Moment hierarchy for the spin-1/2 XXZ model in a field on the rutile net, J = (1, 1), Δ = 0.5, h = 2

Spins 1/2 with Pauli matrices X, Y, Z sit on the infinite rutile net (six- and three-coordinated sites). Its 3D cell has six sites (A1, A2, B1 to B4), and B3(−1,1,0) is B3 shifted by (−1,1,0) cells. Each cell's twelve bonds form two symmetry classes:
class 1, J₁ = 1: A1–B1, A1–B4, A2–B2, A2–B3(−1,1,0) (making three-site paths)
class 2, J₂ = 1: A1–B2, A1–B2(0,0,−1), A1–B3, A1–B3(0,0,−1), A2–B1(−1,0,0), A2–B1(−1,0,1), A2–B4(0,1,0), A2–B4(0,1,1) (making one-dimensional strands)
H = Σ J (XᵢXⱼ + YᵢYⱼ + Δ ZᵢZⱼ) − h Σ Zᵢ counts each bond once, with Δ = 0.5 and h = 2. Bound the ground-state energy per site, e.

Bounds and proved ranges are rounded outwards (lower ends down, upper ends up), and the levels in the term-by-term sum down. Gaps and percentages come from the printed numbers.

Let t₁, t₂ be the means of ⟨XX + YY⟩ over each class, z₁, z₂ those of ⟨ZZ⟩ over each class and m(A), m(B) those of ⟨Z⟩ over each letter's sites. Then e = (2/3)t₁ + (4/3)t₂ + (1/3)z₁ + (2/3)z₂ − (2/3)m(A) − (4/3)m(B). Averaged over spin rotations about z, a bond has ⟨XX⟩ = ⟨YY⟩ = t/2. Let each bond take the field (1/3)|J| from an A site and (2/3)|J| from a B site. One bond splits into blocks with ZZ = −1 and 1, with levels −0.5 ± √(37/9), −0.5, 1.5. Term by term, e ≥ −2 × 2.5276 = −5.0552.

Any state bounds e from above. These repeat a unit along the given cell vectors, perhaps with commuting or disjoint gates on top, so that interval arithmetic can evaluate them on the infinite lattice.
optimized unit | repeated by | e ≤
six unentangled spins | (1,0,0) (0,1,0) (0,0,1) | −2.4081
six spins with 12 commuting gates exp(−iθSᶻSᶻ), one a bond, in local axes | (1,0,0) (0,1,0) (0,0,1) | −2.6760
one 12-site cluster | (1,0,0) (0,1,1) (0,1,−1) | −2.5771
one 12-site cluster joined by three 4-site gates | (1,0,0) (0,1,1) (0,1,−1) | −2.6823

The matrix ⟨P†Q⟩ over any list of operators is positive semidefinite in every state. A ground state averaged over symmetries keeps its energy, so entries can be equated under translations and 16 point operations, and many vanish or coincide by spin symmetries and time reversal. Optimizing over the remaining entries, or moments, is a semidefinite program, whose dual certificate is verified in interval arithmetic. Lists are centred on A1 and B1, with 1 included, and reach is the sum of an operator's sites' distances from the centre, in bonds. For example, with A1, B1, B2, B4 as sites 0 to 3, the matrix's real part includes
P \ Q | X₀ | X₁ | X₂ | iZ₀Y₂ | iZ₀Y₃
X₀ | 1 | (1/2)t₁ | (1/2)t₂ | (1/2)t₂ | (1/2)t₁
X₁ | (1/2)t₁ | 1 | ⟨X₁X₂⟩ | 0 | 0
X₂ | (1/2)t₂ | ⟨X₁X₂⟩ | 1 | −z₂ | 0
iZ₀Y₂ | (1/2)t₂ | 0 | −z₂ | 1 | ⟨X₁X₂⟩
iZ₀Y₃ | (1/2)t₁ | 0 | 0 | ⟨X₁X₂⟩ | 1

rung | operators added (how many at each centre) | moments | e ≥ | relative gap to −2.6823 | seconds
1 | X, Y, Z to reach 1 (21+12); H's own bond strings to reach 1 (18+9) | 36 | −3.0671 | 14% | <0.1
2 | X, Y, Z to reach 2 (51+54) | 132 | −3.0671 | 14% | <0.1
3 | other Pauli strings on bonds to reach 1 (36+18) | 177 | −2.9075 | 8.4% | <0.1
4 | products of spins two steps apart to reach 2 (225+153) | 801 | −2.8319 | 5.6% | 0.9
5 | X, Y, Z to reach 3 (165+111); H's own bond strings to reach 3 (54+54); other Pauli strings on bonds to reach 3 (108+108); three-spin products to reach 2 (405+81) | 4283 | −2.7670 | 3.2% | 28
Three-spin products live on connected triples.

Starting from rung 4's −2.8319, each group of operators is either dropped or extended by one shell, and the extensions' gains were used to choose rung 5:
operators | e ≥ if dropped | next reach (how many) | moments | e ≥ if extended
X, Y, Z | −2.8615 | 3 (165+111) | 1594 | −2.7956
H's own bond strings | −2.8332 | 3 (54+54) | 1415 | −2.8105
other Pauli strings on bonds | −2.8430 | 3 (108+108) | 1507 | −2.7993
products of spins two steps apart | −2.9075 | not run | – | –
three-spin products | absent | 2 (405+81) | 890 | −2.8185
Dropping products of spins two steps apart costs most, 0.0756 or 51% of that rung's gap. Of the extensions that were run, that of X, Y, Z gains most, 0.0363 or 24% of that rung's gap. Adding other Pauli strings on bonds gained 0.1596 at first, but only 0.0111 of that is lost by dropping them now.

Rung 5 raises the −5.0552 found by hand to −2.7670, with a separate certificate that isn't printed. So −2.7670 ≤ e ≤ −2.6823, which is 0.2742 to 0.3589 below the unentangled state's −2.4081. Diagonalizing 12 sites with periods (1,0,0) (0,1,0) (0,0,2) gives an uncertified −2.8402, which the lower bound rules out for the infinite lattice. Minimizing and maximizing a mean under rung 4 and e ≤ −2.6823 bounds it too.
symmetry-averaged mean | rung 5, uncertified | best trial state | proved range
t₁ | −0.916 | −0.897 | −1.228 to −0.478
t₂ | −0.933 | −0.903 | −1.121 to −0.637
z₁ | −0.208 | −0.186 | not run
z₂ | −0.213 | −0.184 | not run
m(A) | −0.072 | −0.062 | not run
m(B) | 0.562 | 0.553 | 0.237 to 0.798
XX on A1–A1(0,0,1) (2 steps) | 0.407 | not run | 0.046 to 0.600
XX on A1–A2 (2 steps) | 0.387 | not run | 0.095 to 0.525
XX on A1–B1(−1,0,0) (3 steps) | −0.332 | not run | −0.599 to 0.149
XX on A1–B1(0,0,1) (3 steps) | −0.338 | not run | not run
XX on A1–A1(1,0,0) (4 steps) | 0.401 | not run | not run

At other values of h, rung 4 and a state with commuting gates, its repeating unit and angles chosen afresh for each row, give these bounds, beside some of the rung's uncertified means:
h | e ≥ | e ≤ | relative gap | m(A) | m(B) | XX on A1–A1(0,0,1)
0.5 | −2.4263 | −2.3250 | 4.4% | −0.06 | 0.23 | 0.41
1 | −2.5229 | −2.4018 | 5.0% | −0.11 | 0.43 | 0.41
1.5 | −2.6668 | −2.5213 | 5.8% | −0.11 | 0.53 | 0.40
2.5 | −3.0153 | −2.8607 | 5.4% | −0.04 | 0.60 | 0.43
3 | −3.2194 | −3.0736 | 4.7% | 0.02 | 0.64 | 0.44
4 | −3.7000 | −3.5863 | 3.2% | 0.19 | 0.71 | 0.46